Choosing operators to bound an electron attachment energy: 6 electrons in 5 orbitals of silanethione with the three bonds at Si in one plane

Silanethione (H₂SSi, SMILES S=[SiH2]), with the three bonds at Si in one plane. Its heavy atoms lie in the xy plane. Bond lengths in Å: S–Si 1.98; Si–H3 1.45. We keep 6 electrons in 5 atom-centred combinations of RHF/6-31G orbitals, and freeze the other 26. They are 1 = sp(Si→H3), 2 = s(H3), 3 = p(S), 4 = p(Si), 5 = p′(S).

Let a_p and b_p remove an up and a down electron from orbital p, and E_pq = a_p†a_q + b_p†b_q. Then H = Σ h_pq E_pq + ½ Σ (pq|rs) (E_pq E_rs − δ_qr E_ps) is defined by these rounded integrals, with h_pq = h_qp and (pq|rs) = (qp|rs) = (rs|pq). Any others are set to zero. That can drop small repulsion integrals, apart from their mean field, which we add to h. With that and the rounding, this H is only a model of the active space. Energies are in millihartree.
h11 = −1711, h22 = −1679, h33 = −1893, h44 = −1596, h55 = −1886, h12 = −315, h15 = 70, h25 = −17, h34 = −73
(11|11) = 480, (11|22) = 392, (11|33) = 216, (11|44) = 376, (11|55) = 223, (22|22) = 805, (22|33) = 166, (22|44) = 282, (22|55) = 173, (33|33) = 479, (33|44) = 224, (33|55) = 415, (44|44) = 383, (44|55) = 222, (55|55) = 456
(12|12) = 12, (14|14) = 48, (15|15) = 4, (24|24) = 3, (34|34) = 3, (35|35) = 26
(11|12) = 20, (11|15) = 9, (11|34) = −4, (22|12) = 12, (22|15) = 12, (22|25) = −15, (22|34) = −5, (33|12) = −7, (33|15) = −2, (33|25) = −6, (33|34) = −2, (44|12) = 2, (44|15) = 3, (44|25) = 2, (55|12) = −7, (55|15) = −2, (55|25) = −7
(12|15) = 2, (13|14) = −4, (14|24) = 3, (14|35) = −3, (14|45) = 3, (15|34) = −2

Let E₁ be the lowest energy of this finite-basis H for 6 electrons with total spin 0 (sector 1), and E₂ that for 7 electrons with total spin 1/2 (sector 2), in the same orbitals. To bound E₂ − E₁ we need both energies from both sides. ⟨H⟩ is linear in the moments γ_pq = ⟨E_pq⟩ and Γ(pq|rs) = ⟨E_pq E_rs⟩ − δ_qr γ_ps, the spin-free one- and two-electron reduced density matrices (RDMs). As H is real, we can take the state to be real, with γ_pq = γ_qp and Γ(pq|rs) = Γ(rs|pq) = Γ(qp|sr). Minimizing ⟨H⟩ over all values of the moments that meet a chosen set of necessary conditions is a semidefinite program, and gives a lower bound (the variational 2-RDM method, or bootstrap).

Our operators are the excitations E_pq, the triplet excitations M_pq = √6 b_p†a_q, the singlet pairs S_pq = b_q a_p + b_p a_q, the triplet pairs T_pq = √6 a_q a_p, the hole pairs S† and T†, and c_p = √2 a_p and c†. The square roots only clear fractions. Averaging a state over all directions of its spin leaves γ and Γ unchanged, so we always do so, for trial states too. Then γ and Γ determine the averages of our operators' products. Normal ordering gives
⟨S_pq†S_rs⟩ = Γ(pr|qs) + Γ(ps|qr)
⟨T_pq†T_rs⟩ = Γ(pr|qs) − Γ(ps|qr)
For holes, add 2δ_pq w_rs + 2δ_rs w_pq − δ_ps w_rq − δ_rq w_ps to each Γ(pq|rs), where w = δ − γ.

The N-representability conditions that we impose are:
- Sum rules, two for the number of electrons and one for the total spin: in sector 1, Σ γ_pp = 6, Σ_r Γ(pq|rr) = 5γ_pq and Σ_r Γ(pr|rq) = −γ_pq, and in sector 2, Σ γ_pp = 7, Σ_r Γ(pq|rr) = 6γ_pq and Σ Γ(pq|qp) = −12.
- Box bounds: 0 ≤ γ_pp ≤ 2, 0 ≤ Γ(pp|qq) ≤ 4, and any other γ is within ±1 and Γ within ±2.
- ⟨A†A⟩ ≥ 0 for each single operator A above.
- The square O†O has ⟨O†O⟩ ≥ 0 for every real combination O of the operators in a chosen basis, so that their moment matrix ⟨A†B⟩ is positive semidefinite. It has a block for each type of operator, and the constant 1 counts as type E. Complete blocks give the P (S, T), Q (S†, T†) and G (E, M) conditions.

This H is small enough to diagonalize, so we do that first. To make a trial state for each sector, we take the main kets of its exact lowest state, and optimize and round their amplitudes. Each trial state, which we don't normalize, gives an upper bound. In its kets, pq creates the singlet pair a_p†b_q† + a_q†b_p†, pp creates a_p†b_p†, and a lone p creates a_p†.
ψ₁ = 50|12 33 55⟩ + 48|12 34 55⟩ + 43|22 33 55⟩ + 41|22 34 55⟩ + 40|11 33 55⟩ + 36|11 34 55⟩ + 15|11 25 33⟩ + 15|12 44 55⟩ + 14|22 44 55⟩ − 13|15 22 33⟩ + 11|11 44 55⟩ + 9|11 25 34⟩ − 8|15 22 34⟩ + 3|11 22 33⟩ + 3|14 23 55⟩ + 2|11 25 44⟩ − 2|15 22 44⟩ − 2|33 44 55⟩ + |11 22 34⟩
Its energy is U₁ ≈ −7182.086, and its correlation energy, counted from the determinant of its most occupied natural orbitals, is 33. The orbitals hold 0.99, 1.07, 1.34, 0.66 and 1.94 electrons.

ψ₂ = 200|12 33 55 4⟩ + 180|22 33 55 4⟩ + 140|11 33 55 4⟩ − 101|12 44 55 3⟩ − 95|22 44 55 3⟩ − 70|11 44 55 3⟩ + 49|11 25 33 4⟩ − 47|15 22 33 4⟩ − 17|11 25 44 3⟩ + 17|15 22 44 3⟩ + 15|14 33 55 2⟩ + 9|11 22 33 4⟩ + 3|11 22 55 3⟩ − 3|13 44 55 2⟩ − 2|11 22 44 3⟩
Its energy is U₂ ≈ −7147.387, and its correlation energy, counted from the determinant of its most occupied natural orbitals, is 14.0. The orbitals hold 0.93, 1.13, 1.80, 1.20 and 1.94 electrons. We also solve each sector with complete blocks beforehand, and use those bounds and the exact energies to decide when to stop.

Each sector's gap is its U minus its lower bound, a gain is a rise of that bound, and the window on E₂ − E₁ is the sum of the two gaps. We use one basis for both sectors. We start with these operators in the basis:
Complete blocks: E, M, S, T
The bounds are then −7188.67 and −7152.55.

At each step we look for single operators or groups of up to three that would rule out either sector's minimizer, and shortlist them by cheap estimates that use the trial states. We try each candidate by solving both sectors again, and keep the one that narrows the window most per operator. Those that we show or work through are picked afterwards: the winner, the best for each sector alone, and a sample that favours the better ones. We give each with the lowest eigenvalue that its block would have at each sector's minimizer. It can gain only where that is negative. Choices are made before rounding, and ties or very near ties are broken arbitrarily. Gains, losses and computed bounds follow from the rounded gaps, so a very small gain or loss shows as zero. Moments, matrix entries, weights and other diagnostics are each rounded from unrounded values, so they can disagree in the last digits, or show as zero when small. Numbers are computed in floating point unless they are called proved. Proved bounds are rounded outwards, and their differences come from the printed numbers. By the minimizer we mean the optimal moments, taken near their analytic centre if they aren't unique.

The dual solution is a certificate: it writes ⟨H⟩ as the bound plus nonnegative terms, such as weighted squares. A term's slack is its value in ψ, so the slacks add up to the gap and show where the bound, or ψ, falls short. In a tight certificate, an operator's square can therefore have a large weight only if the operator nearly annihilates ψ. A certificate's split into squares isn't unique, so squares that we quote in different places can come from different splits.

Step 1. The gaps are 6.58 and 5.16. We try 17 candidates, and show 6.
Sector 1. Slack in each block or other part of the certificate, leaving out any that rounds to zero: E 4.3, M 1.2, S 1.1.
Sector 1. Terms with most slack, taking at most one from each block: the square of E41 − 0.65 E42 + 0.51 E24 + 0.5 E32 + … with weight 49 has 1.7; the square of S44 − 0.68 S34 + 0.54 S22 − 0.53 S12 + … with weight 20 has 1.0; the square of M53 − 0.55 M54 − 0.3 M35 − 0.3 M13 + … with weight 15 has 0.5.
Sector 1. The off-diagonal moments that lower the minimizer's energy most, relative to ψ₁, are Γ(14|14) = −0.06 (−0.01 in ψ₁; coefficient 48 in ⟨H⟩, counting every term with this moment), γ15 = −0.243 (−0.231 in ψ₁; coefficient 140 in ⟨H⟩), Γ(35|35) = −0.033 (0.000 in ψ₁; coefficient 26 in ⟨H⟩) and γ25 = 0.231 (0.218 in ψ₁; coefficient −34 in ⟨H⟩).
The minimizer in sector 2 has Γ(24|24) = −0.05 (0.00 in ψ₂; coefficient 3 in ⟨H⟩) and Γ(14|24) = −0.028 (0.003 in ψ₂; coefficient 6 in ⟨H⟩). For A = S44†, B = S22† and C = S12†,
⟨A†A⟩ = 4 − 4γ44 + 2Γ(44|44) = 0
⟨A†B⟩ = 2Γ(24|24) = −0.11, ⟨B†B⟩ = 4 − 4γ22 + 2Γ(22|22) = 0.55
⟨A†C⟩ = 2Γ(14|24) = −0.06, ⟨B†C⟩ = −2γ12 + 2Γ(12|22) = −0.78, ⟨C†C⟩ = 2 − γ11 − γ22 + Γ(11|22) + Γ(12|21) = 1.11
So O = A + 0.8B + 0.6C has ⟨O†O⟩ = −0.25, against 0.001 in ψ₂.
add | eigenvalue in sector 1 | in sector 2 | gain in sector 1 | in sector 2
S12†, S22†, S44† | −0.025 | −0.12 | 2.18 | 1.01
S33†, S34† | −0.0061 | −0.00024 | 0.03 | 0.01
S33†, S34†, S55† | −0.063 | −0.034 | 0.60 | 0.15
T13†, T35† | −0.010 | −0.0059 | 0.39 | 0.63
T24†, T35† | 0.0071 | −0.0054 | 0.00 | 0.45
T24†, T35†, T45† | −0.034 | −0.0061 | 1.30 | 0.53
We keep S12†, S22† and S44†. The new certificate in sector 1 has S44† in the square of S22† + 0.76 S12† + 0.06 S44†, with weight 122.

Step 2. The gaps are 4.40 and 4.15. We try 14 candidates, and show 7.
The minimizer in sector 1 has Γ(34|55) = 1.63 (1.66 in ψ₁; coefficient 0 in ⟨H⟩) and Γ(35|54) = −0.804 (−0.831 in ψ₁; coefficient 0 in ⟨H⟩). For A = T35†, B = T45† and C = T14†,
⟨A†A⟩ = 6 − 3γ33 − 3γ55 + Γ(33|55) − Γ(35|53) = 0.030
⟨A†B⟩ = −3γ34 + Γ(34|55) − Γ(35|54) = −0.093, ⟨B†B⟩ = 6 − 3γ44 − 3γ55 + Γ(44|55) − Γ(45|54) = 0.153
⟨A†C⟩ = Γ(13|45) − Γ(15|43) = 0.20, ⟨B†C⟩ = 3γ15 + Γ(14|45) − Γ(15|44) = −0.54, ⟨C†C⟩ = 6 − 3γ11 − 3γ44 + Γ(11|44) − Γ(14|41) = 2.03
So O = A + B + 0.2C has ⟨O†O⟩ = −0.058, against 0.010 in ψ₁.
add | eigenvalue 1 | eigenvalue 2 | gain 1 | gain 2
S11† | −0.0033 | −0.017 | 0.14 | 0.41
S25† | −0.00028 | −0.0082 | 0.01 | 0.04
S34† | −0.0076 | −0.00083 | 0.01 | 0.00
S55† | −0.0086 | −0.054 | 0.03 | 0.18
T13†, T35† | −0.0074 | −0.0061 | 0.13 | 0.78
T14†, T35†, T45† | −0.029 | −0.0072 | 1.06 | 0.75
T24†, T35† | 0.0078 | −0.0053 | 0.00 | 0.50
We keep T14†, T35† and T45†. To see why T45† and T14† go together, note that T45†|11 25 33⟩ = −T14†|12 33 55⟩. These kets have amplitudes 15 and 50 in ψ₁, so they cancel in T45† + 0.3 T14†. Its square averages to 0.012 in ψ₁, against 0.13 for T45† alone. The new certificate in sector 1 has T14† in the square of T45† + 0.63 T35† + 0.19 T14†, with weight 61, and its cross terms with T14† supply 70 of the coefficient 140 of γ15 in ⟨H⟩.

Step 3. The gaps are 3.34 and 3.40. We try 16 candidates, and show 6.
Sector 2. Slack by part: single operators 0.75, E 1.45, M 0.98, S 0.06, S† 0.01, T† 0.15.
Sector 2. Terms with most slack: the square of E41 + 0.75 E14 + 0.61 E24 + 0.43 E32 + … with weight 36 has 0.7; the square of S35† with weight 136 has 0.5.
Sector 2. Off the diagonal, the energy is lowered most by γ15 = −0.268 (−0.254 in ψ₂; coefficient 140 in ⟨H⟩), Γ(14|41) = −0.636 (−0.607 in ψ₂; coefficient 48 in ⟨H⟩) and Γ(14|14) = −0.022 (−0.003 in ψ₂; coefficient 48 in ⟨H⟩).
The minimizer in sector 1 has Γ(35|35) = −0.030 (0.000 in ψ₁; coefficient 26 in ⟨H⟩), Γ(55|55) = 1.869 (1.889 in ψ₁), γ33 = 1.338, γ44 = 0.67, γ55 = 1.934, Γ(33|33) = 0.739, Γ(34|34) = 0.210, Γ(44|44) = 0.07 and Γ(45|45) = −0.025. For O = S55† + 0.9 S33† − 0.2 S44†,
⟨O†O⟩ = [4 − 4γ55 + 2Γ(55|55)] + 0.81[4 − 4γ33 + 2Γ(33|33)] + 0.04[4 − 4γ44 + 2Γ(44|44)] + 3.6Γ(35|35) − 0.8Γ(45|45) − 0.72Γ(34|34) = 0.002 + 0.102 + 0.058 − 0.108 + 0.020 − 0.151 = −0.077, against 0.0094 in ψ₁.
add | eigenvalue 1 | eigenvalue 2 | gain 1 | gain 2
T13† | −0.0092 | −0.0019 | 0.36 | 0.07
S11† | −0.0020 | −0.018 | 0.06 | 0.37
S33†, S55† | −0.046 | −0.049 | 0.41 | 0.21
S55† | −0.0072 | −0.048 | 0.02 | 0.20
T12†, T15†, T34† | −0.010 | −0.0080 | 0.17 | 0.15
T12†, T34† | −0.0095 | −0.0069 | 0.17 | 0.10
We keep T13†, which puts a triplet pair into sp(Si→H3) and p(S). Note that T35†|11 25 34⟩ = −T13†|12 34 55⟩. These kets have amplitudes 9 and 48 in ψ₁, so they cancel in T35† + 0.19 T13†. Its square averages to 0.00043 in ψ₁, against 0.037 for T35† alone. The new certificate in sector 1 has T13† in the square of T35† − 0.44 T45† + 0.37 T13† + …, with weight 60, and its cross terms with T13† supply 133 of the coefficient 140 of γ15 in ⟨H⟩.

Step 4. The gaps are 2.977 and 3.33. We try 15 candidates, and show 8.
The minimizer in sector 2 has Γ(14|14) = −0.024 (−0.003 in ψ₂; coefficient 48 in ⟨H⟩) and γ44 = 1.216 (1.204 in ψ₂). For A = S44†, B = S11† and C = S12†,
⟨A†A⟩ = 4 − 4γ44 + 2Γ(44|44) = 0.001
⟨A†B⟩ = 2Γ(14|14) = −0.047, ⟨B†B⟩ = 4 − 4γ11 + 2Γ(11|11) = 0.957
⟨A†C⟩ = 2Γ(14|24) = 0.027, ⟨B†C⟩ = −2γ12 + 2Γ(11|12) = −1.027, ⟨C†C⟩ = 2 − γ11 − γ22 + Γ(11|22) + Γ(12|21) = 1.100
So O = A + 0.7B + 0.66C has ⟨O†O⟩ = −0.030, against 0.0001 in ψ₂.
add | eigenvalue 1 | eigenvalue 2 | gain 1 | gain 2
S11† | −0.0029 | −0.020 | 0.069 | 0.40
S11†, S33†, S55† | −0.046 | −0.058 | 0.528 | 0.73
S33†, S55† | −0.042 | −0.055 | 0.410 | 0.22
S34† | −0.0037 | −0.0010 | 0.022 | 0.01
T12†, T15† | 0 | −0.0025 | 0.000 | 0.04
T12†, T15†, T34† | −0.011 | −0.0090 | 0.160 | 0.19
T15†, T34† | −0.000020 | −0.0013 | 0.000 | 0.02
T23† | −0.0021 | −0.000034 | 0.045 | 0.00
We keep S11†, which puts a singlet pair into sp(Si→H3). Note that S22†|11 33 55 4⟩ = S11†|22 33 55 4⟩. These kets have amplitudes 140 and 180 in ψ₂, so they cancel in S22† − 0.78 S11†. Its square averages to 0.0004 in ψ₂, against 0.57 for S22† alone. The new certificate in sector 2 has S11† in the square of S22† − 0.71 S11† − 0.11 S44† + 0.05 S12†, with weight 79, and its cross terms with S11† supply 24 of the coefficient 48 of Γ(14|14) in ⟨H⟩.

Step 5. The gaps are 2.908 and 2.933. We try 11 candidates, and show 6.
Sector 1. Off the diagonal, the energy is lowered most by Γ(14|41) = −0.387 (−0.353 in ψ₁; coefficient 48 in ⟨H⟩), γ15 = −0.239 (−0.231 in ψ₁; coefficient 140 in ⟨H⟩), Γ(14|14) = −0.023 (−0.006 in ψ₁; coefficient 48 in ⟨H⟩) and Γ(35|35) = −0.030 (0.000 in ψ₁; coefficient 26 in ⟨H⟩).
The minimizer in sector 2 has Γ(45|45) = −0.035 (0.00 in ψ₂; coefficient 0 in ⟨H⟩), γ44 = 1.217 (1.204 in ψ₂), Γ(55|55) = 1.856 (1.877 in ψ₂), γ55 = 1.928 and Γ(44|44) = 0.434. For O = S44† + S55†,
⟨O†O⟩ = [4 − 4γ44 + 2Γ(44|44)] + [4 − 4γ55 + 2Γ(55|55)] + 4Γ(45|45) = 0.000 + 0.000 − 0.140 = −0.140, against 0.002 in ψ₂.
add | eigenvalue 1 | eigenvalue 2 | gain 1 | gain 2
S15† | −0.0014 | −0.0032 | 0.031 | 0.140
S33†, S55† | −0.046 | −0.074 | 0.459 | 0.336
S34† | −0.0045 | −0.0021 | 0.036 | 0.028
S55† | −0.016 | −0.071 | 0.088 | 0.326
T15†, T25† | −0.0015 | 0 | 0.003 | 0.000
T24† | −0.00031 | −0.00051 | 0.008 | 0.004
We keep S55†, which puts a singlet pair into p′(S). Since S55† puts an electron into the nearly full p′(S), it nearly annihilates ψ₂, and its square averages to only 0.0020 there. The new certificate in sector 2 has S55† in the square of S55† + 0.13 S12† + 0.06 S22† + 0.06 S11† + …, with weight 96.

Step 6. The gaps are 2.820 and 2.607. We try 9 candidates, and show 6.
The minimizer in sector 1 has Γ(35|35) = −0.029 (0.000 in ψ₁; coefficient 26 in ⟨H⟩), Γ(55|55) = 1.871 (1.889 in ψ₁), γ33 = 1.337, γ44 = 0.67, γ55 = 1.935, Γ(33|33) = 0.736, Γ(34|34) = 0.210, Γ(44|44) = 0.07 and Γ(45|45) = −0.021. For O = S55† + 0.9 S33† − 0.2 S44†,
⟨O†O⟩ = [4 − 4γ55 + 2Γ(55|55)] + 0.81[4 − 4γ33 + 2Γ(33|33)] + 0.04[4 − 4γ44 + 2Γ(44|44)] + 3.6Γ(35|35) − 0.8Γ(45|45) − 0.72Γ(34|34) = 0.002 + 0.100 + 0.058 − 0.104 + 0.017 − 0.151 = −0.078, against 0.0094 in ψ₁.
add | eigenvalue 1 | eigenvalue 2 | gain 1 | gain 2
S15† | −0.0044 | −0.0079 | 0.131 | 0.198
S15†, S25†, S34† | −0.0049 | −0.016 | 0.210 | 0.310
S25† | −0.0013 | −0.010 | 0.069 | 0.079
S33† | −0.043 | −0.0026 | 0.371 | 0.010
T12†, T34† | −0.010 | −0.0050 | 0.107 | 0.038
T24† | −0.00057 | −0.0012 | 0.012 | 0.020
We keep S33†, which puts a singlet pair into p(S). Note that S33†|12 44 55⟩ = S44†|12 33 55⟩. These kets have amplitudes 15 and 50 in ψ₁, so they cancel in S33† − 0.3 S44†. Its square averages to 0.0036 in ψ₁, against 0.12 for S33† alone. The new certificate in sector 1 has S33† in the square of S55† + 0.31 S33† + 0.09 S12† − 0.07 S44† + …, with weight 20, and its cross terms with S33† supply 25 of the coefficient 26 of Γ(35|35) in ⟨H⟩.

Step 7. The gaps are 2.449 and 2.597. We try 9 candidates, and show 8.
The minimizer in sector 1 has Γ(55|55) = 1.875 (1.889 in ψ₁) and γ15 = −0.238 (−0.231 in ψ₁; coefficient 140 in ⟨H⟩). For A = S55†, B = S15† and C = S12†,
⟨A†A⟩ = 4 − 4γ55 + 2Γ(55|55) = 0.0019
⟨A†B⟩ = −2γ15 + 2Γ(15|55) = 0.0113, ⟨B†B⟩ = 2 − γ11 − γ55 + Γ(11|55) + Γ(15|51) = 0.0542
⟨A†C⟩ = 2Γ(15|25) = −0.032, ⟨B†C⟩ = −γ25 + Γ(11|25) + Γ(12|51) = −0.238, ⟨C†C⟩ = 2 − γ11 − γ22 + Γ(11|22) + Γ(12|21) = 1.12
So O = A − 0.7B − 0.1C has ⟨O†O⟩ = −0.0031, against 0.00020 in ψ₁.
add | eigenvalue 1 | eigenvalue 2 | gain 1 | gain 2
S15† | −0.0045 | −0.0088 | 0.122 | 0.203
S25† | −0.0022 | −0.011 | 0.040 | 0.084
S34† | −0.010 | −0.0050 | 0.125 | 0.102
T12†, T34† | −0.0078 | −0.0048 | 0.174 | 0.036
T15†, T25† | −0.0031 | 0 | 0.018 | 0.000
T23† | −0.0014 | −0.00049 | 0.049 | 0.007
T24† | −0.00047 | −0.0016 | 0.016 | 0.028
T25†, T34† | −0.0016 | −0.000006 | 0.005 | 0.000
We keep S15†, which puts a singlet pair into sp(Si→H3) and p′(S). The new certificate in sector 2 has S15† in the square of S22† − 0.73 S11† − 0.4 S15† − 0.05 S12† + …, with weight 76, and its cross terms with S15† supply 3.0 of the coefficient 4 of Γ(12|51) in ⟨H⟩.

Step 8. The gaps are 2.327 and 2.394. We try 12 candidates, and show 9.
Sector 2. Terms with most slack: the square of S35† with weight 120 has 0.41; the square of M11 − 0.76 M12 + 0.42 M55 − 0.21 M52 + … with weight 45 has 0.38; the square of E53 − 0.43 E54 + 0.41 E35 − 0.3 E13 + … with weight 59 has 0.16.
The minimizer in sector 1 has γ12 = 0.947 (0.953 in ψ₁; coefficient −630 in ⟨H⟩). For A = T15† and B = T25†,
⟨A†A⟩ = 6 − 3γ11 − 3γ55 + Γ(11|55) − Γ(15|51) = 0.002
⟨A†B⟩ = −3γ12 + Γ(12|55) − Γ(15|52) = 0.0064, ⟨B†B⟩ = 6 − 3γ22 − 3γ55 + Γ(22|55) − Γ(25|52) = 0.003
So O = A − 0.9B has ⟨O†O⟩ = −0.0071, against 0 in ψ₁.
add | eigenvalue 1 | eigenvalue 2 | gain 1 | gain 2
S14†, S45† | 0 | −0.0052 | 0.000 | 0.151
S24†, S35† | 0 | −0.0047 | 0.000 | 0.593
S34† | −0.014 | −0.0059 | 0.210 | 0.089
T12†, T15†, T34† | −0.0087 | −0.0034 | 0.187 | 0.026
T12†, T25†, T34† | −0.010 | −0.0027 | 0.178 | 0.010
T12†, T34† | −0.0074 | −0.0027 | 0.173 | 0.005
T15†, T25† | −0.0043 | 0 | 0.026 | 0.000
T23† | −0.00052 | −0.00064 | 0.019 | 0.010
T24† | −0.00069 | −0.0025 | 0.016 | 0.069
We keep S34†, which puts a singlet pair into p(S) and p(Si). Note that S33†|12 44 55⟩ = −S34†|12 34 55⟩. These kets have amplitudes 15 and 48 in ψ₁, so they cancel in S33† + 0.31 S34†. Its square averages to 0.0007 in ψ₁, against 0.12 for S33† alone. The new certificate in sector 1 has S34† in the square of S33† − 0.58 S22† + 0.47 S34† + 0.12 S44† + …, with weight 19, and its cross terms with S34† supply −41 of the coefficient −146 of γ34 in ⟨H⟩.

Step 9. The gaps are 2.117 and 2.305. We try 10 candidates, and show 5.
The minimizer in sector 1 has this moment matrix. For A = S35† and B = S13†,
⟨A†A⟩ = 2 − γ33 − γ55 + Γ(33|55) + Γ(35|53) = 0.0060
⟨A†B⟩ = −γ15 + Γ(13|35) + Γ(15|33) = 0.062, ⟨B†B⟩ = 2 − γ11 − γ33 + Γ(11|33) + Γ(13|31) = 0.41
So O = A − 0.15B has ⟨O†O⟩ = −0.0034, against 0.00043 in ψ₁.
add | eigenvalue 1 | eigenvalue 2 | gain 1 | gain 2
S13†, S35† | −0.0035 | −0.0039 | 0.144 | 0.711
S14†, S24† | 0 | −0.011 | 0.000 | 0.234
S14†, S24†, S45† | −0.00065 | −0.012 | 0.002 | 0.432
S25† | −0.0010 | −0.0028 | 0.027 | 0.039
S35†, S45† | −0.0023 | −0.0044 | 0.031 | 0.712
We keep S13† and S35†.

Step 10. The gaps are 1.973 and 1.594. We try 14 candidates, and show 5.
The minimizer in sector 2 has Γ(14|45) = 0.159 (0.140 in ψ₂; coefficient 6 in ⟨H⟩) and γ15 = −0.260 (−0.254 in ψ₂; coefficient 140 in ⟨H⟩). For A = S45† and B = S14†,
⟨A†A⟩ = 2 − γ44 − γ55 + Γ(44|55) + Γ(45|54) = 0.037
⟨A†B⟩ = −γ15 + Γ(14|45) + Γ(15|44) = 0.122, ⟨B†B⟩ = 2 − γ11 − γ44 + Γ(11|44) + Γ(14|41) = 0.336
So O = A − 0.4B has ⟨O†O⟩ = −0.0068, against 0.0063 in ψ₂.
add | eigenvalue 1 | eigenvalue 2 | gain 1 | gain 2
S14†, S45† | −0.00074 | −0.0070 | 0.032 | 0.426
S23†, S45† | −0.0014 | −0.0053 | 0.008 | 0.318
S24† | −0.00017 | −0.0023 | 0.009 | 0.034
T12†, T34† | −0.0083 | −0.0020 | 0.136 | 0.012
T23† | −0.000092 | −0.00045 | 0.006 | 0.007
We keep S14† and S45†.

With 16 operators added, the gaps are 1.941 and 1.168. We stop here, because little is left to gain in this way. Complete blocks would leave 1.626 and 0.886. This is what each of the earlier choices is now worth:
operators | loss in sector 1 if removed | in sector 2
S12†, S22†, S44† | 1.74 | 2.01
T14†, T35†, T45† | 1.65 | 1.557
T13† | 0.680 | 0.199
S11† | 0.286 | 0.697
S55† | 0.685 | 0.495
S33† | 0.674 | 0.125
S15† | 0.262 | 0.230
S34† | 0.325 | 0.190
S13†, S35† | 0.176 | 0.909

The sum-of-squares certificate for the conditions that we chose, rounded to rational numbers and verified in exact arithmetic, proves E₁ ≥ −7184.028. These are some of its main squares:
weight | operator | slack
138 | S22† + 0.5 S12† − 0.28 S11† − 0.16 S15† + … | 0.22
97 | E11 + 0.87 E44 + 0.72 E22 − 2.41 + … | 0.10
51 | M12 + 0.75 M22 − 0.47 M11 − 0.47 M21 + … | 0.19
44 | S12 − 0.91 S22 − 0.29 S11 + 0.23 S25 + … | 0.06
The operator S22† + S12† puts an electron into the bonding combination of s(H3) and sp(Si→H3), φ2 + φ1 (where φ_p is orbital p), which already holds 1.98 electrons. So its square averages to only 0.054 in ψ₁, against 0.68 for S22† alone.

The sum-of-squares certificate for the conditions that we chose, rounded to rational numbers and verified in exact arithmetic, proves E₂ ≥ −7148.556. These are some of its main squares:
weight | operator | slack
105 | S22† − 0.69 S11† − 0.27 S15† + 0.09 S34† + … | 0.01
69 | M11 − 0.89 M12 + 0.79 M21 − 0.45 M22 + … | 0.24
68 | E51 − 0.85 E34 − 0.76 E11 + 0.83 + … | 0.10
24 | M21 − 0.63 M22 − 0.38 M55 + 0.32 M52 + … | 0.12

With the trial states, we have proved −7184.028 ≤ E₁ ≤ −7182.086 and −7148.556 ≤ E₂ ≤ −7147.386, and so 33.530 ≤ E₂ − E₁ ≤ 36.642. In particular, sector 1 is the lower. This holds for this rounded H, and is not a bound for the real molecule. Our earlier diagonalization gave E₂ − E₁ ≈ 34.790.